Bounds on the magnetization of the Hubbard model on a chain with triangles, four-rings, hexagons and four sites per cell at n = 1

Spin-½ electrons move on an infinite one-dimensional lattice with sites A, B, C and D in each cell. Each cell's bonds, with the far end's cell offset in brackets, are of five types:
  α: A–C
  β: B–C, C–D
  γ: B–D
  δ: A–A(1)
  ζ: B–B(1), D–D(1)
Coordination numbers are 3 for A and C, and 4 for B and D.

  H = −Σ_bonds t T_ij + Σ_sites U d_i,

with T_ij = Σ_σ (c†_iσ c_jσ + h.c.), n_i = n_i↑ + n_i↓ and d_i = n_i↑ n_i↓. Here t = 1 and U = 10. There is n = 1 electron per site. Let m be twice the total Sᶻ per site, and e(m) the lowest energy per site at that m. How large can m be in a ground state, with and without a field term −b m?

Bounds are rounded outwards (lower ones down, upper ones up), the lines' intercepts down and trial values Φ up; a tiny safety margin can shift even round values. Percentages come from the printed numbers, and the percentage of saturation is rounded up.

Lower bounds come from Anderson's argument. In a symmetry-averaged state equivalent terms have equal means, so one cell of H − μ Σ n_i − 2bSᶻ has the same mean as any cluster operator h with the same total coefficient for each type of term. That mean is at least the lowest level of h over all particle numbers, or the sum of these if several clusters share h. The equivalent sites are B ~ D. The coefficients are optimized on the sites A0 B0 C0 D0 A1 (I) and B0 C0 D0 B1 D1 (II), and then on A0 B0 A1 B1 C1 D1 A2 B2, there with T_ij and S_i·S_j allowed on further pairs (S_i the spin at i), in 20 s a point. Sites are named by position, so B1 is site B of cell 1. Upper bounds are from matrix-product states of bond dimension up to 56. The gap between the two is given relative to the energy 0.360 that the lowest trial state gains over uncorrelated sites, filled at random so as to minimize just the on-site terms. These have energy 0.

At m = 1/4, with sites numbered from 1 as listed, the coefficients on five sites, at μ = 5.23 and b = 0.68, round to
  h on I = −T_13 − 0.74(T_23 + T_34)/2 − 0.05 T_24 − T_15 + 9.12 d_1 + 0.88 d_5 + 0.38(d_2 + d_4)/2 + 7.25 d_3 − 4.69 n_1 − 0.54 n_5 − 0.26(n_2 + n_4)/2 − 3.53 n_3 − 0.82 Sᶻ_1 − 0.54 Sᶻ_5 − 0.19(Sᶻ_2 + Sᶻ_4)/2 − 0.93 Sᶻ_3.
  h on II = −1.26(T_12 + T_23)/2 − 0.63 T_13 − 0.32 T_45 − 2(T_14 + T_35)/2 + 16.43(d_1 + d_3)/2 + 3.19(d_4 + d_5)/2 + 2.75 d_2 − 8.43(n_1 + n_3)/2 − 1.77(n_4 + n_5)/2 − 1.7 n_2 − 1.44(Sᶻ_1 + Sᶻ_3)/2 − 1.09(Sᶻ_4 + Sᶻ_5)/2 − 0.43 Sᶻ_2.
With 0, 1, 2, … electrons the lowest levels are about 0.00, −5.85, −9.41, −10.18, −10.38, −10.469, −10.468, −10.31, −9.74, −6.12, −0.41 on I; 0.00, −5.66, −9.90, −11.76, −13.14, −13.811, −13.21, −12.21, −10.94, −6.67, −1.43 on II. The proved minima give e ≥ [−10.4689 − 13.8106 + 5.23 × 4 + 0.68]/4 ≥ −0.670. A separate certificate, not shown, has less rounded coefficients, and its own minima over all particle numbers give −0.669.

At m = 5/6, the coefficients on five sites, at μ = 4.22 and b = 1.05, round to
  h on I = −T_13 − 0.14(T_23 + T_34)/2 − 0.01 T_24 − T_15 + 8.29 d_1 + 1.71 d_5 + 0.05(d_2 + d_4)/2 + 0.89 d_3 − 3.59 n_1 − 0.63 n_5 − 0.01(n_2 + n_4)/2 − 0.62 n_3 − 1.34 Sᶻ_1 − 0.76 Sᶻ_5 − 0.04(Sᶻ_2 + Sᶻ_4)/2 − 1.57 Sᶻ_3.
  h on II = −1.86(T_12 + T_23)/2 − 0.98 T_13 − 0.01 T_45 − 2(T_14 + T_35)/2 + 18.64(d_1 + d_3)/2 + 1.31(d_4 + d_5)/2 + 9.11 d_2 − 8.41(n_1 + n_3)/2 − 0.02(n_4 + n_5)/2 − 3.6 n_2 − 2.68(Sᶻ_1 + Sᶻ_3)/2 − 1.48(Sᶻ_4 + Sᶻ_5)/2 − 0.53 Sᶻ_2.
The levels are about 0.00, −4.82, −6.08, −6.684, −6.702, −6.707, −6.697, −6.66, −5.90, −4.57, 1.24 on I; 0.00, −6.64, −10.87, −14.07, −14.370, −14.375, −13.64, −12.78, −8.69, −1.93, 5.00 on II. The proved minima give e ≥ [−6.7075 − 14.3751 + 4.22 × 4 + 1.05 × 10/3]/4 ≥ −0.176. A separate certificate with less rounded coefficients gives −0.175.

The table's other lower bounds, including all those on 8 sites, come from separate certificates that are not shown. Unless stated otherwise, what follows uses the better lower bound in each row. Full polarization is m = 1. Each certificate holds at every m, as a line of slope b below e(m).
m | lower bound, 5 sites | lower bound, 8 sites | upper bound | gap | the better bound's line
0 | −0.703 | −0.470 | −0.360 | 31% | −0.47
1/4 | −0.669 | −0.450 | −0.331 | 33% | −0.495 + 0.178m
1/2 | −0.485 | −0.372 | −0.258 | 32% | −0.603 + 0.462m
2/3 | −0.342 | −0.278 | −0.193 | 24% | −0.679 + 0.601m
3/4 | −0.262 | −0.227 | −0.153 | 21% | −0.905 + 0.904m
5/6 | −0.175 | −0.151 | −0.110 | 11% | −0.905 + 0.904m
The fully polarized state is a single product state, with e(1) = 0 exactly.

Without a field, no line may lie above a trial energy at the ground state's m. Here the state with m = 0 reaches −0.360, so m ≤ (−0.360 + 0.603)/0.462 ≤ 0.53. That is 53% of saturation at most. By convexity and spin reversal e(0) is the minimum, so full polarization costs at least 0.000 + 0.360 = 0.36 and at most 0.000 + 0.470 = 0.47 per site. To beat the state with m = 5/6, saturation needs b ≥ (0.000 + 0.110)/(1/6) ≥ 0.660.

In a field, m minimizes e − bm. A line a + sm and a trial value Φ of e − bm then require a + (s − b)m ≤ Φ.
  At b = 0.2 the state with m = 1/4 reaches −0.381, so m ≤ (−0.381 + 0.679)/(0.601 − 0.2) ≤ 0.75.
  At b = 0.4 the state with m = 2/3 reaches −0.459, so m ≤ (−0.459 + 0.905)/(0.904 − 0.4) ≤ 0.89.
  At b = 0.5 the state with m = 3/4 reaches −0.528, so m ≥ (−0.528 + 0.470)/(0 − 0.5) ≥ 0.11 and m ≤ (−0.528 + 0.905)/(0.904 − 0.5) ≤ 0.94.
  At b = 0.7 the state with m = 1 reaches −0.700, so m ≥ (−0.700 + 0.603)/(0.462 − 0.7) ≥ 0.40.

Convexity also brackets the field that holds a given m between chords (lower limits under 0.01 are left out):
  m = 1/4: b ≤ (−0.110 + 0.450)/(7/12) ≤ 0.59
  m = 1/2: b ≤ (0.000 + 0.372)/0.5 ≤ 0.75
  m = 2/3: b ≥ (−0.278 + 0.331)/(5/12) ≥ 0.12 and b ≤ (0.000 + 0.278)/(1/3) ≤ 0.84
  m = 3/4: b ≥ (−0.227 + 0.331)/0.5 ≥ 0.20 and b ≤ (0.000 + 0.227)/0.25 ≤ 0.91
  m = 5/6: b ≥ (−0.151 + 0.258)/(1/3) ≥ 0.32 and b ≤ (0.000 + 0.151)/(1/6) ≤ 0.91